Glauber dynamics of a lattice gas on the cubic lattice

Every site of the cubic lattice (each site has 6 neighbours) has a particle (●) or none (○). A configuration's weight has a factor 1/2 per bond with both ends occupied and 1/2 per particle. At rate 1 each site is redrawn given the rest. Bound the generator's least nonzero decay rate Δ, for all large periodic systems whose sides are multiples of 6 cells.

All bounds and ranges are rounded outwards (lower limits down, upper ones up). The percentage width comes from the printed bounds.

Dobrushin's bound. A one-site difference between two coupled copies heals at rate 1. It spreads to a neighbour no faster than its influence, the total variation by which it changes that neighbour's law. So Δ ≥ 1 − Σ influence. Throughout, outside neighbours are treated as independent, even if shared or adjacent, which only adds cases. A site's law, as one neighbour (the partner) changes, with one row for each value of its odds:
other neighbours | odds ●:○ without the partner | P(●) if the partner is ●, ○ | influence
●●●●● | 1:64 | 1/129, 1/65 | 64/8385
●●●●○ | 1:32 | 1/65, 1/33 | 32/2145
●●●○○ | 1:16 | 1/33, 1/17 | 16/561
●●○○○ | 1:8 | 1/17, 1/9 | 8/153
●○○○○ | 1:4 | 1/9, 1/5 | 4/45
○○○○○ | 1:2 | 1/5, 1/3 | 2/15
Here 1 − (6·2/15) gives Δ ≥ 1/5.

Pairs. Minus the generator is a sum H of projectors hₓ = 1 − (conditional average over site x), which commute unless adjacent, so H² ≥ H + Σ{h,h′} over bonds. Also {h,h′} ≥ −c(h + h′), with c the two sites' maximal correlation given the rest. The largest distinct values:
their odds without each other | joint weights | c²
1:2, 1:2 | [[1,4], [4,8]] | 8²/(5·12·5·12) = 4/225
So the largest c equals the largest influence, and this gains nothing on Dobrushin.

The coefficient of h may depend on the other sites, which h leaves alone. An exact check shows {h,h′} + ah + a′h′ ≥ 0 with these a, listed by the site's odds without its partner, for partner ●, ○:
1:64 → 0.08, 0.01; 1:32 → 0.12, 0.02; 1:16 → 0.15, 0.03; 1:8 → 0.18, 0.05; 1:4 → 0.22, 0.08; 1:2 → 0.25, 0.11
Over its bonds, a site's a add up to 6·0.08 = 0.48 amid ●●●●●●; 0.01 + 5·0.12 = 0.61 amid ●●●●●○; 2·0.02 + 4·0.15 = 0.64 amid ●●●●○○; 3·0.03 + 3·0.18 = 0.63 amid ●●●○○○; 4·0.05 + 2·0.22 = 0.64 amid ●●○○○○; 5·0.08 + 0.25 = 0.65 amid ●○○○○○; 6·0.11 = 0.66 amid ○○○○○○. The largest possible sum is 0.66, so Δ ≥ 0.34.

Clusters. A semidefinite program shares the products in H² among the bonds and the connected sets of k sites, so that each set's Σb{h,h′} + Σah is ≥ 0 for every boundary. Then Δ ≥ 1 − Σa, summed over the sets that contain a site.
k | shapes | boundary cases | Δ ≥ (each a constant) | Δ ≥ (each a depends on the neighbours) | unknowns in the latter | seconds
2 | 1 | 21 | 0.199 | 0.398 | 12 | 0.03
3 | 1 | 126 | 0.241 | 0.408 | 41 | 0.3
4 | 3 | 830 | 0.283 | 0.415 | 95 | 8
Without the positive products of non-neighbours, k = 4 gives 0.405.

Upper bound. Δ ≤ ⟨H²⟩/⟨H⟩ for any test function. Take Σεₓuₓ, with u = 1, 0 on ●, ○ and ε alternating in sign. With dₓ = hₓuₓ, the ratio is 1 + 2Σ_bonds Re(ε*ε′)⟨dd′⟩/Σ_sites |ε|²⟨d²⟩. Each average lies between its extremes over all boundary conditions of a surrounding patch:
patch | ⟨d²⟩ | ⟨dd′⟩ | Δ ≤
12 sites (0.03 s) | 0.116 to 0.209 | 0.0097 to 0.0253 | 0.722
14 sites (0.04 s) | 0.116 to 0.204 | 0.0098 to 0.0248 | 0.712
20 sites (1 s) | 0.118 to 0.184 | 0.01 to 0.0226 | 0.674
Per cell, the last is 1 + (−6·0.01)/(0.184). So 0.415 ≤ Δ ≤ 0.674, a width of 38% of the upper bound.